Second-order bounds on the spatial extent of BH₃⁻

BH₃⁻ is trigonal planar, in the yz plane with one bond along z. It has B–H = 1.23 Å. Ĥ is the Coulomb Hamiltonian of 7 electrons (2 more are frozen) in 7 orbitals: 2a₁′² 1e′⁴ 1a₂″¹ of Hartree–Fock (ROHF) in aug-cc-pVDZ, and the 3 virtual combinations closest to the STO-3G space. Its rounded integrals define a finite-basis problem, not the continuum one. Energies are in Eh, with totals counted from E(ROHF) = −26.363 Eh. The spin-averaged Fock levels are 2a₁′ −0.473 (52% on H), 1e′ −0.268 (58% on H), 1a₂″ 0.126, 3a₁′ 0.800 (52% on B) and 2e′ 0.882 (58% on B). Percentages are uncertified weights of orbitals on sets of like atoms and, below, of vectors in excitations i → a of the ROHF determinant (only the largest are listed).

ψ is the lowest of 188 ²B₁ states (in C₂v), and A is the spatial extent, Σr² over the 7 active electrons, about the centre of nuclear charge (in a₀²). Operators are projected on these states. Enclose ⟨A⟩ in ψ with a width quadratic in the error of the trial states φ: configuration interaction truncated by excitation rank. A sharp floor under the second level may be used. Bounds are rounded outwards. Widths are taken from the printed bounds; other table entries, intermediate steps and diagnostics use unrounded values.

As exceptions, shares of the width and ratios quoted in the text come from the printed numbers. The bound s on the sine of φ's angle to ψ is rounded up.

The one-electron matrix of A has the rounded eigenvalues 2.94 (×2), 3.13, 8.3, 8.72 (×2), 27.95. Filling the unrounded ones from either end with 4 up spins and 3 down spins gives A₋ = 26.3 ≤ A ≤ A₊ = 99.1. The second ²B₁ level (65% 1e′ → 3a₁′), rounded down, is β = 0.564. A verified Cholesky factorization of Ĥ − β plus a rank-one term proves that only ψ lies below it (this step needs the whole matrix, and is not timed below). Let E and a be the means in φ, r = (Ĥ − E)φ, σ = ‖r‖ and f = (A − a)φ. By Temple and Eckart, the sine of φ's angle to ψ is at most s = σ/√(σ² + (β − E)²).

For x ⊥ φ, subtracting [Ĥ, |x⟩⟨φ| − |φ⟩⟨x|] from A leaves ⟨A⟩ unchanged since ψ is an eigenstate (the hypervirial theorem). In φ, the mean becomes a′ = a − 2⟨r, x⟩ and the spread ρ = ‖f − Kx‖, where K is Ĥ − E projected off φ. Splitting ψ along and across φ then puts ⟨A⟩ between a′ ∓ 2sρ + s²(A∓ − a′ ∓ 2σ‖x‖), and solving Kx ≈ f removes the term linear in s.

CISDT has E = −0.0418 and σ = 0.04528, so s = 0.04528/√(0.04528² + 0.6058²) ≈ 0.0746. It has a = 66.010, ‖f‖ = 5.770 and ⟨r, f⟩ = 0.000901. On f, K has mean 0.95308 and root mean square 0.95624, so the best multiple is x = (0.95308/0.95624²) f = 1.04 f, with ρ = 5.770×√(1 − (0.95308/0.95624)²) ≈ 0.47. With x minimizing ρ among m vectors f, Kf, …:
m | ms | ρ | ‖x‖ | a′ | 2sρ | lower | upper
0 | – | 5.77 | 0 | 66.010 | 0.860 | 64.9 | 67.1
1 | 0.8 | 0.468 | 6.01 | 66.008 | 0.0698 | 65.71 | 66.27
2 | 2 | 0.233 | 6.06 | 66.004 | 0.0347 | 65.74 | 66.23
4 | 4 | 0.0497 | 6.08 | 66.003 | 0.00741 | 65.77 | 66.20
8 | 6 | 0.000432 | 6.09 | 66.003 | 6.44×10⁻⁵ | 65.77 | 66.20
16 | 9 | 3.54×10⁻⁷ | 6.09 | 66.003 | 5.28×10⁻⁸ | 65.77 | 66.20

At m = 4 the bounds are 66.003 − 0.00741 − 0.00556×(39.70 + 0.55) and 66.003 + 0.00741 + 0.00556×(33.10 + 0.55). The two terms in ρ are then 3.4% of the width, against 78% at m = 0. The last x is 71% 1e′ → 2e′ and 25% 2a₁′ → 3a₁′, and its largest contributions to a′ − a are −0.0025 (2a₁′ 1e′³ → 3a₁′ 2e′³), −0.0016 (2a₁′² 1e′² → 3a₁′² 2e′²) and −0.0011 (1e′⁴ → 2e′⁴).

Diagonalization gives 66.0027, from which these errors are counted. Each row uses the first m within 15% of its best width, and the last column divides its width by 0.130, the distance from ROHF's 66.133 to the uncertified true 66.003 (A₋ or A₊ marks a bound no better than that):
φ | dimension | σ | s | error of a | of the last a′ | width at m = 0 | m used | lower | upper | relative width
ROHF | 1 | 0.258 | 0.417 | 0.13 | 0.039 | 25 | 2 | 58 | 73 | 120
CIS | 11 | 0.257 | 0.415 | 0.13 | 0.038 | 25 | 2 | 58 | 73 | 120
CISD | 57 | 0.0497 | 0.0819 | −0.0073 | 0.0016 | 2.5 | 4 | 65.72 | 66.24 | 4.0
CISDT | 131 | 0.0453 | 0.0746 | 0.0070 | 0.00080 | 2.2 | 4 | 65.77 | 66.20 | 3.3
CISDTQ | 177 | 0.00452 | 0.00745 | −0.00024 | 1.1×10⁻⁵ | 0.18 | 8 | 66.0004 | 66.0046 | 0.032
CISDTQ5 | 187 | 0.00348 | 0.00574 | 6.0×10⁻⁵ | 3.4×10⁻⁶ | 0.14 | 8 | 66.0013 | 66.0038 | 0.019

From CIS to CISDTQ5, s falls 72-fold, the plain width 180-fold and the corrected one 6000-fold. The ROHF value, 66.13321, is first excluded by CISDTQ, and CISDTQ5 proves that correlation in this space lowers ⟨A⟩ by 0.1294 to 0.1320 a₀². Of the uncertified shift, −0.130, changes of occupation (chiefly 2a₁′ −0.015, 1e′ −0.040, 3a₁′ +0.022 and 2e′ +0.033) supply −0.063. The other −0.067 is off-diagonal, A_pq times the density matrix, with its largest term from 1e′–2e′ (4×2.72×(−0.00555) ≈ −0.060).

Changing B–H from 1.23 Å, with new orbitals, CISDTQ5 gives:
B–H | ROHF | range | s | m | ρ | a′ | lower | upper
1.10 Å | 65.73 | [24.3, 102.6] | 0.0035 | 8 | 0.00023 | 65.66170 | 65.66121 | 65.66214
1.40 Å | 66.91 | [29.2, 93.7] | 0.011 | 8 | 0.00094 | 66.6271 | 66.6228 | 66.6303
1.70 Å | 74.51 | [33.8, 95] | 0.026 | 8 | 0.0065 | 73.671 | 73.643 | 73.686
2.00 Å | 89.81 | [32.7, 115.8] | 0.053 | 8 | 0.020 | 87.94 | 87.78 | 88.02

So ⟨A⟩ rises at each step from 1.10 Å to 2.00 Å.